A Delsarte–Yudin test of the cross-polytope in 9 dimensions as a ground state of 1/r³ on S⁸

N = 18 classical particles lie on the unit sphere in ℝ⁹, and r is the chord between two. The energy E sums 1/r³ over all 153 pairs, and E₀ is its minimum. The candidate is the vectors in ℝ⁹ with 1 entry ±1 and any others 0, normalized.

Bounds are rounded outwards (lower ones down, upper ones up).

A vector that shares j nonzero positions with a given one, i of them with the opposite sign, can be chosen in C(1, j) C(j, i) C(8, 1 − j) 2^(1 − j) ways, and the inner product is j − 2i.

With t = x·y = 1 − r²/2, a pair has f(t) = 1/(2 − 2t)^(3/2). The zonal polynomials of S⁸ are P₁ = t, P₂ = (9t² − 1)/8, P₃ = (11t³ − 3t)/8, P₄ = (143t⁴ − 66t² + 3)/80, … Decimals are calculated from unrounded values, and then rounded.
t | partners n | f | P₂ | P₃ | P₄
−1 | 1 | 0.125 | 1 | −1 | 1
0 | 16 | 0.3535534 | −1/8 | 0 | 3/80
So E/N = ½ Σ n f = 2.890927. The candidate's structure factors S_k = 1 + Σ n P_k are S₁ = 0, S₂ = 0, S₃ = 0, S₄ = 13/5, so it's a 3-design. Any configuration's S_k are sums of squares, and for h = Σ c_k P_k,
2E/N = 18c₀ − h(1) + Σ n (f − h) + Σ_(k≥1) c_k S_k.
A bound needs h ≤ f and c₁, c₂, … ≥ 0.

Equality needs h to touch f at each of the candidate's values of t, tangentially except at −1. That takes degree 2, which the design's strength covers. The divided differences of f at −1, 0, 0 are
order 0: 0.125, 0.3535534, 0.3535534
order 1: 0.2285534, 0.5303301
order 2: 0.3017767
Newton's products expand as
t + 1 = 1 + P₁
(t + 1)t = 1/9 + P₁ + (8/9) P₂
So h = 0.3870841 + 0.5303301 P₁ + 0.268246 P₂. The slack f − h = (t + 1)t² f⁽³⁾(ξ)/6 is nonnegative, like every derivative of f.

Hence E₀/N ≥ (18c₀ − h(1))/2 ≈ (18 × 0.3870841 − 1.18566)/2. Both slack sums vanish exactly on the candidate, so it is a ground state, and 2.89092 ≤ E₀/N ≤ 2.89093. Newton's products have no negative coefficient on P₁, P₂, …, so the proof works for every f with nonnegative derivatives: the candidate is universally optimal in Cohn and Kumar's sense.

Lower degrees give 2.75 (degree 1, contacts at −0.059).